The Neumann gap of a polyomino of 18 squares

· A · · · ·
· B C · · ·
D E F G H ·
· I J · K ·
L M N · O P
· Q · · R ·

With ∂ψ/∂n = 0 on the boundary of these 18 unit squares, the continuum −∇² has λ₁ = 0. Bound λ₂. Does the Payne–Weinberger bound for convex regions survive?

Bounds are rounded outwards (lower ones down, upper ones up). Widths and ratios come from the printed bounds.

Let m be the mean of ψ on a square. Over adjacent pairs, Σ(m − m′)² ≤ ∫|∇ψ|², and the variance within the squares is at most ∫|∇ψ|²/π². Adding the variances between and within them gives 1/λ₂ ≤ 1/a + 1/π², where a is the gap of the squares' graph Laplacian.

Dropping BE, IJ and MN leaves a tree. Join every pair of squares by its path. By Cauchy–Schwarz, 18/a is at most the largest total length of the paths through one link.

link | smaller side | sizes | each side's summed distances to it | total length
FG | GHKOPR | 6, 12 | 14, 25 | 6×12 + 12×14 + 6×25 = 390
GH | HKOPR | 5, 13 | 9, 37 | 5×13 + 13×9 + 5×37 = 367
EF | DEILMQ | 6, 12 | 10, 29 | 6×12 + 12×10 + 6×29 = 366
HK | KOPR | 4, 14 | 5, 50 | 4×14 + 14×5 + 4×50 = 326
EI | ILMQ | 4, 14 | 5, 42 | 4×14 + 14×5 + 4×42 = 294
KO | OPR | 3, 15 | 2, 64 | 3×15 + 15×2 + 3×64 = 267
IM | LMQ | 3, 15 | 2, 56 | 3×15 + 15×2 + 3×56 = 243
CF | ABC | 3, 15 | 3, 39 | 3×15 + 15×3 + 3×39 = 207
BC | AB | 2, 16 | 1, 54 | 2×16 + 16×1 + 2×54 = 156
FJ | JN | 2, 16 | 1, 42 | 2×16 + 16×1 + 2×42 = 132
OP | P | 1, 17 | 0, 80 | 17 + 80 = 97
OR | R | 1, 17 | 0, 80 | 17 + 80 = 97
LM | L | 1, 17 | 0, 72 | 17 + 72 = 89
MQ | Q | 1, 17 | 0, 72 | 17 + 72 = 89
AB | A | 1, 17 | 0, 70 | 17 + 70 = 87
JN | N | 1, 17 | 0, 58 | 17 + 58 = 75
DE | D | 1, 17 | 0, 50 | 17 + 50 = 67

So a ≥ 3/65 and λ₂ ≥ 0.0459. The full Laplacian has the diagonal (1, 3, 2, 1, 4, 4, 2, 2, 3, 3, 2, 1, 4, 2, 3, 1, 1, 1). With 0.0758 taken off it, the pivots are 0.924, 1.84, 1.38, 0.924, 2.09, 2.27, 1.48, 1.25, 2.16, 1.34, 1.02, 0.924, 1.99, −0.102, 3.78, 0.660, 2.57, 0.00045. Only N's is negative, so a > 0.0758 and λ₂ ≥ 0.0752. From above, try a bilinear ψ with these corner values:

  ·  −7  −7   ·   ·   ·   ·
  ·  −7  −6  −5   ·   ·   ·
 −8  −7  −6  −2   6  10   ·
 −8  −8  −7  −3   9  13   ·
−11 −10  −9  −8  18  20  23
−11 −11 −10  −9  23  23  22
  · −11 −11   ·  24  24   ·

Summed from A to R, ∫|∇ψ|² = (4 + 6 + 60 + 4 + 12 + 102 + 622 + 150 + 30 + 120 + 442 + 4 + 12 + 12 + 106 + 28 + 4 + 6)/6 = 862/3, ∫ψ² = (1642 + 1524 + 840 + 2164 + 1770 + 780 + 532 + 3324 + 2616 + 1698 + 8320 + 4162 + 3606 + 2922 + 15928 + 17434 + 4162 + 19884)/36 = 23327/9 and ∫ψ = 1/2. Without its mean, ψ gives λ₂ ≤ 0.111. On triangles of diameter h, Crouzeix–Raviart elements with Liu's correction, and conforming linear ones, give these lower and upper bounds:

h | edges | lower | upper | width/upper | time
1 | 124 | 0.084 | 0.112 | 25% | 10 ms
1/2 | 464 | 0.091 | 0.102 | 11% | 20 ms
1/4 | 1792 | 0.0938 | 0.0979 | 4.2% | 50 ms
1/8 | 7040 | 0.0949 | 0.0966 | 1.8% | 0.4 s (also bounding λ₃ to λ₆)

The farthest corners are 4 apart across and 6 in height. For a convex region, Payne and Weinberger would give λ₂ ≥ π²/52 ≥ 0.189. Here that is false: it is 1.96 times the upper bound 0.0966, and the bilinear trial state already refutes it.